The order of the low levels of CH₂⁶⁺ (line with spacings R and 2R, R = 1 bohr)

Two electrons move in the continuum around fixed nuclei: H(1), C and H(2) lie on a line in that order, with spacings R and 2R, where R = 1. In atomic units Ĥ = h₁ + h₂ + 1/r₁₂, with h = −∇²/2 − 1/r_H(1) − 6/r_C − 1/r_H(2). Energies omit the nuclear repulsion, 6/1 + 6/2 + 1/3 ≈ 9.333. The point group is C∞v, of whose rotations about the z axis only multiples of 45° are used to sort the states. Levels are numbered 1¹Σ⁺, 2¹Σ⁺, … in each sector. How much of their order can be proved?

Bounds are rounded outwards (lower ones down, upper ones up). Gaps come from the printed numbers.

The states of h below −1.62 are counted by the eigenvalues above 1 of its Birman–Schwinger kernel. Expanding that in 1950 Sturmians, with a bound on the rest, shows that eigenvalue number 31 is at most 0.934, so there are only 30: 10×σ + 6×π + 3×δ + φ. Gaussian orbitals |i⟩ approximate those, and 6×σ + 3×π + δ more allow for correlation. Bounds on their residuals prove h ≥ Σ eᵢ|i⟩⟨i| − 1.62(1 − P), where P projects on all 44. These are the main ones used below, with their radius about the centre of charge, their mean inverse distance from each kind of centre (which shows where they sit) and their e:

orbital | √⟨r²⟩ | ⟨1/r_H(1)⟩ | ⟨1/r_C⟩ | ⟨1/r_H(2)⟩ | e
1σ | 0.316 | 1.00 | 6.00 | 0.50 | −19.503
2σ | 1.01 | 1.70 | 1.51 | 0.40 | −6.442
1π | 0.890 | 0.88 | 1.54 | 0.48 | −5.839
3σ | 0.976 | 0.65 | 1.51 | 0.64 | −5.777
4σ | 1.7 | 0.68 | 0.74 | 1.08 | −3.599
5σ | 1.8 | 0.95 | 0.86 | 0.57 | −3.286
2π | 1.6 | 0.73 | 0.76 | 0.51 | −3.182
6σ | 2.1 | 0.65 | 0.74 | 0.39 | −2.961

Without repulsion a configuration has its bare energy, the sum of its e. A state with an electron outside P is only known to lie above −19.503 − 1.62 = −21.123, a ceiling on every bound from these orbitals. Bazley's projection restores part of the repulsion: by Cauchy–Schwarz, 1/r₁₂ is at least the operator that is (Q r₁₂ Q)⁻¹ on a set Q of configurations and 0 elsewhere, so that replacement lowers every level. Here Q holds all 1936 products, and the true Ĥ in the same space gives upper bounds (32 s). Each gap is relative to the level's distance below the one-electron ion at −19.501.

level | leading configuration (uncertified) | its bare energy | lower | upper | gap
1¹Σ⁺ | (1σ)² 99% | −19.503 − 19.503 = −39.006 | −35.648 | −35.400 | 1.6%
1³Σ⁺ | 1σ 2σ 97% | −19.503 − 6.442 = −25.945 | −24.719 | −24.706 | 0.25%
2¹Σ⁺ | 1σ 2σ 96% | −19.503 − 6.442 = −25.945 | −24.575 | −24.534 | 0.81%
2³Σ⁺ | 1σ 3σ 96% | −19.503 − 5.777 = −25.280 | −24.135 | −24.124 | 0.24%
1³Π | 1σ 1π 98% | −19.503 − 5.839 = −25.342 | −24.032 | −24.017 | 0.33%
3¹Σ⁺ | 1σ 3σ 95% | −19.503 − 5.777 = −25.280 | −23.990 | −23.950 | 0.90%
1¹Π | 1σ 1π 96% | −19.503 − 5.839 = −25.342 | −23.910 | −23.871 | 0.89%
3³Σ⁺ | 1σ 4σ 94% | −19.503 − 3.599 = −23.102 | −22.438 | −22.421 | 0.58%
4¹Σ⁺ | 1σ 4σ 94% | −19.503 − 3.599 = −23.102 | −22.417 | −22.395 | 0.76%
4³Σ⁺ | 1σ 5σ 92% | −19.503 − 3.286 = −22.789 | −22.027 | −22.010 | 0.68%
2³Π | 1σ 2π 96% | −19.503 − 3.182 = −22.685 | −21.988 | −21.968 | 0.81%
2¹Π | 1σ 2π 96% | −19.503 − 3.182 = −22.685 | −21.987 | −21.966 | 0.85%
5¹Σ⁺ | 1σ 5σ 89% | −19.503 − 3.286 = −22.789 | −21.983 | −21.955 | 1.1%
5³Σ⁺ | 1σ 6σ 96% | −19.503 − 2.961 = −22.464 | −21.863 | −21.850 | 0.55%

The same calculation puts every other level at −21.815 or above, so exactly 5·1 + 2·2 + 5·3 + 2·6 = 36 states lie lower, counting each level's spin and spatial degeneracy. The proved order is 1¹Σ⁺ < 1³Σ⁺ < 2¹Σ⁺ < 2³Σ⁺ < 1³Π < 3¹Σ⁺ < 1¹Π < 3³Σ⁺ < 4¹Σ⁺ < 4³Σ⁺ < {2³Π, 2¹Π, 5¹Σ⁺} < 5³Σ⁺, with overlapping enclosures in braces. Repulsion puts 3¹Σ⁺ below 1¹Π, although 1σ 3σ starts 0.062 above 1σ 1π.

Separate Temple–Lehmann bounds with correlated Gaussians narrow 1¹Σ⁺ to [−35.4094575, −35.4094398], 1³Σ⁺ to [−24.70929, −24.70807], 2¹Σ⁺ to [−24.53769, −24.53707], 1³Π to [−24.02118, −24.01893] and 3¹Σ⁺ to [−23.95372, −23.95292].

Where one configuration makes up at least half of both a triplet and a singlet of the same symmetry, the best of these enclosures test Hund's rule. The means are those of the pure configuration in each spin:

configuration | levels | ⟨r₁₂⟩ | ⟨1/r₁₂⟩ | singlet − triplet | lower level
1σ 2σ | 1³Σ⁺, 2¹Σ⁺ | 0.917, 0.880 | 1.30, 1.52 | [0.17038, 0.17222] | triplet
1σ 3σ | 2³Σ⁺, 3¹Σ⁺ | 0.995, 0.971 | 1.20, 1.45 | [0.17028, 0.18208] | triplet
1σ 1π | 1³Π, 1¹Π | 0.869, 0.822 | 1.39, 1.61 | [0.10893, 0.15018] | triplet
1σ 4σ | 3³Σ⁺, 4¹Σ⁺ | 1.67, 1.67 | 0.712, 0.735 | [0.004, 0.043] | triplet
1σ 5σ | 4³Σ⁺, 5¹Σ⁺ | 1.67, 1.66 | 0.799, 0.878 | [0.027, 0.072] | triplet
1σ 2π | 2³Π, 2¹Π | 1.55, 1.54 | 0.753, 0.758 | [−0.019, 0.022] | undecided